Zero-point energy of singlet HSnCl with the exact kinetic energy

In singlet HSnCl, let ρ₁ and ρ₂ be the vectors from the central Sn to H and Cl, in units of 1.787 and 2.397 Å, and θ the angle between them. Put uᵢ = 1/|ρᵢ|, zᵢ = 1 − uᵢ and d = cos θ + 0.062. With the commonest isotopes and the centre of mass removed, in cm⁻¹,

H = −5.238∇₁² − 0.0839∇₂² − (0.2098∇₁ + 0.1564∇₂)² + V₁ + V₂ + (5.238u₁² + 0.0839u₂²)(3040d² + 760d³) + W,
V₁ = 135000z₁² − 40000z₁³ + 20000z₁⁶,
V₂ = 259000z₂² − 493000z₂³ + 60000000z₂⁶,
W = 8400z₁z₂ + 5700z₁u₁d − 7000z₂u₁d.

The potential was fitted to B3LYP/def2-TZVPP gradients near equilibrium, except for the sixth powers, which were added to keep each Vᵢ above most of its quadratic term. The rounded numbers define H. Bound the lowest of its levels E₀ ≤ E₁ ≤ … with zero angular momentum. All claims are about this model, not about experiment.

Bounds, including any figure marked "at least", are rounded outwards (lower ones down, upper ones up), and the coefficients of inequalities in the safe direction. Gaps and percentages come from the printed bounds.

Three steps lead to a solvable operator below H. The term with the sum of gradients is the central Sn atom's kinetic energy, which is nonnegative and is dropped. By Sturm's theorem V₁ ≥ 111000z₁² and V₂ ≥ 211000z₂². And completing squares, 8400z₁z₂ ≥ −1270z₁² − 13900z₂², 5700z₁u₁d ≥ −6210z₁² − 250·5.238u₁²d² and −7000z₂u₁d ≥ −9360z₂² − 250·5.238u₁²d²; the bend on the other bond is lowered by the same 500d², to match.

At zero angular momentum ψ depends only on the lengths ρᵢ and on c = cos θ, and on ρ₁ρ₂ψ each −∇ᵢ² acts as −∂²/∂ρᵢ² + uᵢ²L², with L² = −∂_c(1 − c²)∂_c. What is left therefore separates, since both bonds see the same angular operator L² + 2540d² + 760d³. Its lowest levels λ are at least 49.47 and 148.65, as found in Legendre polynomials with the potential among high degrees replaced by its minimum.

Each bond is then a Kratzer problem k(−∂²/∂ρ² + λu²) + Dz², with levels D(1 − g/n²) for g = D/k and n = v + ½ + √(g + λ + ¼), v = 0, 1, …. For Sn–H, k = 5.238 and D = 111000 − 1270 − 6210 = 103520, so g ≈ 19763.3 and the lowest has n − √g ≈ 0.676725 and an energy of at least 989.48. For Sn–Cl, k = 0.0839 and D = 211000 − 13900 − 9360 = 187740, so g ≈ 2237660 and the lowest has n − √g ≈ 0.516619 and an energy of at least 129.6. Adding the two bonds' energies at the same λ, for quanta (v₁, v₂, angular), gives E₀ ≥ 1119.08 from (0, 0, 0), E₁ ≥ 1369.58 from (0, 1, 0), E₂ ≥ 1619.58 from (0, 2, 0) and E₃ ≥ 1636.29 from (0, 0, 1) (100 ms).

That bound on E₀ is 174.3 under the best upper bound below, or 13% of E₀. In the best trial state below (uncertified), the central atom's kinetic energy accounts for 23.9 of it, the lowered stretching curves for 88.8 and the cross terms for 53.9; the other 7.7 is gained by relaxing the state.

Now take ρ₁^160.6 exp(−160ρ₁) ρ₂^1547.5 exp(−1546ρ₂) (1 − cos θ)^29(1 + cos θ)^26 times a polynomial in ρ₁, ρ₂ and cos θ. All integrals are rational multiples of its norm (4.2 s). The Ritz energy ε is an upper bound, and with E₁ ≥ 1369.58 and the variance σ², Temple's lower bound is ε − σ²/(1369.58 − ε), provided that the denominator is positive.

degree | functions | ε | σ² | Temple's bound | gap/E₀
0 | 1 | 1297.5 | 3284 | 1251.9 | 3.5%
2 | 10 | 1293.8 | 685.7 | 1284.6 | 0.71%
4 | 35 | 1293.44 | 22.38 | 1293.13 | 0.024%
6 | 84 | 1293.426 | 2.079 | 1293.398 | 0.0022%
8 | 165 | 1293.4250 | 0.1999 | 1293.4223 | 0.00021%
10 | 286 | 1293.42491 | 0.02417 | 1293.42458 | 2.6×10⁻⁵%

So 1293.42458 ≤ E₀ ≤ 1293.42491 for singlet HSnCl. The harmonic frequencies of this H are 1689.6, 587.9 and 334.4, and half their sum, 1305.95, is too high by at least 12. The best state has ⟨z₁⟩ = 0.00977, ⟨z₂⟩ = 0.00137 and ⟨d⟩ = −0.0051, uncertified.

Gaps and ratios use the printed bounds unless stated. Intermediate decimals and uncertified values are each rounded from full precision, but the half sum and the gain from relaxing use the printed ones. The final lower bound is the row of degree 10.